Two-electron density-matrix bounds for doublet PdO⁺ at 2.1 Å, (11e, 8o)

The bond is stretched from 1.78 to 2.1 Å. H is the Coulomb Hamiltonian of 11 electrons in the 8 natural orbitals of a ²B₂ CASSCF/def2-TZVP (core potential on Pd) solution, with 7 inner orbitals (4 a₁, 1 a₂, 1 b₁, 1 b₂) kept full. This finite model is defined by its integrals in double precision, and its lower bounds say nothing about the continuum.

Orbitals (C2v labels; main atomic weights; outer means beyond the valence shells):
1 (b₁): π; Pd 4d 74%, O 2p 25%
2 (b₁): π*; O 2p 75%, Pd 4d 25%
3 (a₁): O 2sσ
4 (b₂): Pd 4dπ
5 (a₁): σ; O 2p 49%, Pd 4d 48%
6 (b₂): O 2pπ
7 (a₁): σ*; O 2p 49%, Pd 4d 49%
8 (a₁): outer O d

The determinant Φ with occupations |22222100⟩ and unpaired spins up lies at −201.4723 hartree. E is H's lowest doublet eigenvalue, in millihartree (mEh) from there, and −E will be called the correlation energy. How closely does each positivity condition bound E, and what does it forbid?

Energy bounds are rounded outwards (lower ones down, upper ones up). The gaps and percentages that follow come from the printed numbers, and are rounded down where marked ≥.

⟨H⟩ is linear in the one- and two-electron density matrices (the moments), so its minimum under conditions that every state obeys is a lower bound, here certified in interval arithmetic. The minimizing moments are called the optimum. With annihilators a, occupations n = a†a and their total N, ⟨B†B⟩ ≥ 0 for any linear combination B of monomials aa (D), a†a† (Q) or a†a (G). For aaa (T1) or a†aa (T2), the three-electron terms cancel in ⟨B†B + BB†⟩ ≥ 0. With S_z = S = 1/2, the sum rules are ⟨X(N↑ − 6)⟩ = ⟨X(N↓ − 5)⟩ = ⟨XS₊⟩ = 0 for X = 1 or a†a. They fix 15 ↑↑, 30 ↑↓ and 10 ↓↓ electron pairs, and 1, 6 and 3 hole pairs. The 876 distinct moments fill blocks of these sizes.
operators | A₁ | A₂ | B₁ | B₂
D, Q, ΔS_z = 0 | 24 | 8 | 16 | 16
D, Q, ΔS_z = ±1 | 8 | 4 | 8 | 8
G, ΔS_z = 0 | 48 | 16 | 32 | 32
G, ΔS_z = ±1 | 24 | 8 | 16 | 16
T1, ΔS_z = ±1/2 | 64 | 48 | 56 | 56
T1, ΔS_z = ±3/2 | 12 | 16 | 14 | 14
T2, ΔS_z = ±1/2 | 224 | 144 | 184 | 184
T2, ΔS_z = ±3/2 | 64 | 48 | 56 | 56

H couples Φ by V = 246 mEh to a function with occupations |22220120⟩ that lies Δ = 351 above it, so those two alone reach about Δ/2 − √(V² + Δ²/4) = −127. Full CI (252 ²B₂ functions) gives a state Ψ with the leading weights |22222100⟩ 0.714, |22220120⟩ 0.178, |22221110⟩ 0.094, |22211210⟩ 0.0046, |22122101⟩ 0.0019, |20222120⟩ 0.0014 and occupations 1.999, 1.996, 1.995, 1.993, 1.539, 1.007, 0.466, 0.005. Ψ proves E ≤ −152.3580 and is numerically exact, so a lower bound's gap to that is its own slack. Among cheaper upper bounds, CISD (60 functions) gives −148.8, CISDT (154 functions) gives −151.59 and CISDTQ (233 functions) gives −152.3525, with excitations counted by orbital occupations.

In the ladder, Pauli caps each spin orbital at one electron. An eigenvalue is the least value of a condition's mean square over B with coefficients of norm 1, and the last column has those below −10⁻⁵ of the next two conditions, at each optimum.
conditions | E ≥ | gap | gap over −E | seconds | eigenvalues
D | −13392 | 13239.642 | 8690% | 0.3 | Q −4.5, G −25
D+Pauli | −10813 | 10660.642 | 6997% | 0.3 | Q −1.0, G −8.5
DQ | −403 | 250.642 | 165% | 0.3 | G −0.36, T1 −0.16
DG | −264.9 | 112.542 | 74% | 0.4 | Q −0.30, T1 −0.30
DQG | −158.54 | 6.182 | 4.1% | 0.5 | T1 −0.0068, T2 −0.015
DQG+T1 | −156.96 | 4.602 | 3.0% | 1 | T2 −0.011
DQG+T2 | −152.4402 | 0.0822 | 0.054% | 7.0 | –
DQG+T1+T2 | −152.4402 | 0.0822 | 0.054% | 7.5 | –

D alone lets orbital 3 [O 2sσ] hold 4.82 electrons, and Pauli closes 19% of the D gap.

The D+Pauli optimum violates Q, for example on orbitals 1 [π] and 4 [Pd 4dπ]. For B = a†₁↑a†₄↑, B†B = (1−n₁↑)(1−n₄↑) = 1 − n₁↑ − n₄↑ + n₁↑n₄↑ has the rounded mean 0.000 in Ψ, but −0.994 in that optimum. In all, Q closes 98% of the D+Pauli gap. Imposing this inequality alone gains next to nothing. All of Q on these 2 orbitals gives E ≥ −10614, or 1.9% of the gain from Q.

The DQ optimum violates G, for example on orbitals 5 [σ], 6 [O 2pπ] and 7 [σ*]. Take B₁ = a†₆↑a₅↓ and B₂ = a†₆↑a₇↓.
rounded mean of | Ψ | DQ
B₁†B₁ = n₅↓(1−n₆↑) = n₅↓ − n₅↓n₆↑ | 0.001 | 0.152
B₂†B₂ = (1−n₆↑)n₇↓ = n₇↓ − n₆↑n₇↓ | 0.001 | −0.017
B₁†B₂ = (1 − n₆↑)a†₅↓a₇↓ | 0.000 | −0.173
The last column's −0.017 for B₂ is already impossible, and the cross term makes it worse. For B = B₁ + B₂, ⟨B†B⟩ = 0.152 − 0.017 − 2×0.173 = −0.211, against 0.002 in Ψ. In all, G closes 98% of the DQ gap. Imposing this 2×2 block alone gains next to nothing. All of G on these 3 orbitals gains next to nothing.

The DG optimum violates Q, for example on orbital 4 [Pd 4dπ]. For B = a†₄↑a†₄↓, B†B = (1−n₄↑)(1−n₄↓) = 1 − n₄↑ − n₄↓ + n₄↑n₄↓ has the rounded mean 0.000 in Ψ, but −0.088 in that optimum. In all, Q closes 95% of the DG gap. Imposing this inequality alone gives E ≥ −257.6, or 6.9% of the gain from Q.

The DQG optimum violates T1, for example on orbitals 2 [π*], 5 [σ] and 7 [σ*]. Take B₁ = a₅↓a₂↓a₂↑ and B₂ = a₇↓a₇↑a₅↓ (braces are anticommutators).
rounded mean of | Ψ | DQG
{B₁†, B₁} = n₂↑n₂↓n₅↓ + (1−n₂↑)(1−n₂↓)(1−n₅↓) = 1 − n₂↑ − n₂↓ − n₅↓ + n₂↑n₂↓ + n₂↑n₅↓ + n₂↓n₅↓ | 0.7381 | 0.7259
{B₂†, B₂} = n₅↓n₇↑n₇↓ + (1−n₅↓)(1−n₇↑)(1−n₇↓) | 0.0025 | −0.0007
{B₁†, B₂} = [n₅↓ + (1−n₅↓)]a†₂↑a†₂↓a₇↓a₇↑ = a†₂↑a†₂↓a₇↓a₇↑ | −0.0314 | −0.0443
The last column's −0.0007 for B₂ is already impossible, and the cross term makes it worse. For B = B₁ + 10B₂, ⟨B†B + BB†⟩ = 0.7259 − 100×0.0007 − 20×0.0443 = −0.2301, against 0.3601 in Ψ. In all, T1 closes 26% of the DQG gap. Imposing this 2×2 block alone gains next to nothing. All of T1 on these 3 orbitals gives E ≥ −158.52, or 1.3% of the gain from T1.

The DQG optimum violates T2, for example on orbitals 5 [σ], 6 [O 2pπ] and 7 [σ*]. For B = a†₆↑a₇↓a₅↓, {B†, B} = n₅↓(1−n₆↑)n₇↓ + (1−n₅↓)n₆↑(1−n₇↓) = n₆↑ − n₅↓n₆↑ + n₅↓n₇↓ − n₆↑n₇↓ has the mean 0.001 in Ψ, but −0.005 in that optimum. In all, T2 closes 99% of the DQG gap. Imposing this inequality alone gives E ≥ −158.50, or 0.7% of the gain from T2. All of T2 on these 3 orbitals gives E ≥ −158.46, or 1.3% of that gain.

T2 closes 98% of the DQG+T1 gap. Its eigenvalue −0.011 at that optimum belongs to B = 0.61 a†₄↓a₅↓a₅↑ + 0.51 a†₄↓a₇↑a₅↓ − 0.48 a†₄↓a₇↓a₅↑ + 0.29 a†₄↓a₇↓a₇↑ + 0.15 a†₄↓a₅↑a₃↓ + …

The optima's moments, here and above, are uncertified. In this selection, n with no arrow counts both spins, and S is an orbital's spin.
rounded mean of | Ψ | DQG+T1+T2 | DQG+T1 | DQG | DQ
n₁ | 1.999 | 1.999 | 1.990 | 1.989 | 1.762
n₂ | 1.996 | 1.994 | 1.965 | 1.948 | 1.509
n₃ | 1.995 | 1.995 | 1.994 | 1.993 | 1.971
n₄ | 1.993 | 1.992 | 1.974 | 1.972 | 1.786
n₅ | 1.539 | 1.540 | 1.561 | 1.562 | 1.602
n₆ | 1.007 | 1.008 | 1.028 | 1.051 | 1.225
n₇ | 0.466 | 0.467 | 0.482 | 0.477 | 1.118
n₈ | 0.005 | 0.005 | 0.007 | 0.007 | 0.028
a†₇↑a†₇↓a₅↓a₅↑ | −0.357 | −0.357 | −0.343 | −0.344 | −0.102
a†₇↑a†₇↓a₂↓a₂↑ | −0.031 | −0.034 | −0.047 | −0.044 | −0.105
a†₈↑a†₈↓a₃↓a₃↑ | −0.018 | −0.018 | −0.023 | −0.026 | −0.054
S₅·S₆ | −0.050 | −0.050 | −0.047 | −0.046 | −0.073
S₆·S₇ | −0.045 | −0.045 | −0.041 | −0.040 | −0.146

So −152.4402 ≤ E ≤ −152.3580. CISD provably holds at least 148.8/158.54 ≥ 93.8% of the correlation energy by DQG, and 148.8/152.4402 ≥ 97.6% by DQG+T1+T2.